Ising ring of four spins with a mode that stretches one bond and shortens another

With Pauli matrices X, Y, Z, and no cut-off on the quanta, whose energy is the unit,
H = h + a†a + gV(a + a†), g = 0.6,
h = X₁ + X₂ + X₃ + X₄ − 0.5(Z₁Z₂ + Z₁Z₄ + Z₂Z₃ + Z₃Z₄),
V = −Z₁Z₂ + Z₂Z₃.
Enclose the lowest energy E.

Bounds are rounded outwards (lower ones down, upper ones up). Gaps come from the printed numbers.

h has the lowest level −4.272. With |A|² = A†A, dropping |a + gV|² leaves h − 0.36V² ≥ −4.997, where
V² = 2 − 2Z₁Z₃.
The bound ignores the commutators
C = [h, V] = 2i(Y₁Z₂ + Z₁Y₂ − Y₂Z₃ − Z₂Y₃),
D = [V, C] = −4(X₁ + X₃) − 8X₂ + 8Z₁X₂Z₃,
C†C = 16 + 8(X₁X₂ − Y₁Y₃ − Z₁Z₃ + X₂X₃).

Eigenstates have ⟨[H, Va]⟩ = ⟨(C − V)a − gV²⟩ = 0. Adding cg times this and its adjoint turns the square into |a + g(1 − c)V − gcC|², and leaves h − g²[(1 + c²)V² − c(1 − c)D + c²C†C]. Its lowest level, a lower bound on E for any c, is at least −4.738 at c = 0.05, −4.575 at 0.1, −4.506 at 0.15, −4.528 at 0.2 and −4.638 at 0.25 (near the best of eleven values tried, 10 ms in all). For c = 0.15 the operator is
h − 0.3681V² + 0.0459D − 0.0081C†C = −0.8658 + 0.8164(X₁ + X₃) + 0.6328X₂ + X₄ − 0.0648(X₁X₂ − Y₁Y₃ + X₂X₃) − 0.5(Z₁Z₂ + Z₁Z₄ + Z₂Z₃ + Z₃Z₄) + 0.801Z₁Z₃ + 0.3672Z₁X₂Z₃.

The adiabatic bound works with the coordinate q = (a + a†)/2 instead. The zero-point energy of an oscillator of frequency κ gives a†a ≥ (1 − κ²)q² − (1 − κ)/2, and what is left can be minimized at each q. The lowest level of h + 1.2qV is concave in q, so it lies above its chords, and its slope is at most 2.4 in size. At q = 0, ±0.2, …, ±1.4 it is at least −4.272, −4.294, −4.361, −4.474, −4.637, −4.85, −5.11, −5.412. With κ = 0.55 the worst piece is −4.272 − 0.11q + 0.6975q² − 0.225, at q ≈ 0.079, so E ≥ −4.502. A finer and wider grid gives −4.457 at κ = 0.65, and a coherent state at q = 0 gives E ≤ −4.271.

Ritz gives −4.384 with 1 quantum, −4.4060 with 2 and −4.41244 with 4. From below, E ≥ x if every 16×16 pivot Fₙ = h + n − x − (n + 1)g²VFₙ₊₁⁻¹V is positive, where a completed square shows Fₙ ≥ n/2 for large n. With that and Ritz at 19 quanta, E is in [−4.4126834, −4.4126833] (50 ms). Relative to the shift from h's level (≈ 0.141) the gaps are 414% (square), 66% (commutator) and 31% (adiabatic).

uncertified means | h | V² | D | C†C
lowest level at c = 0 | −4.13 | 2.40 | 17.10 | 30.41
at c = 0.15 | −4.23 | 2.03 | 15.68 | 30.25
Ritz state, with ⟨a†a⟩ ≈ 0.069 | −4.11 | 1.90 | 13.73 | 30.04

As g varies, with the lower bounds on the left:
g | square | commutator (c) | adiabatic (κ) | E | coherent state
0.15 | −4.309 | −4.285 (0.15) | −4.282 (0.98) | [−4.279, −4.278] | −4.271
0.3 | −4.427 | −4.324 (0.15) | −4.312 (0.92) | [−4.301, −4.300] | −4.271
0.45 | −4.645 | −4.395 (0.15) | −4.364 (0.82) | [−4.342, −4.341] | −4.271
0.6 | −4.997 | −4.506 (0.15) | −4.457 (0.65) | [−4.413, −4.412] | −4.271
0.9 | −6.260 | −5.153 (0.1) | −5.240 (0.1) | [−4.911, −4.910] | −4.763
1.2 | −8.409 | −7.212 (0.05) | −7.503 (0.05) | [−7.031, −7.030] | −7.012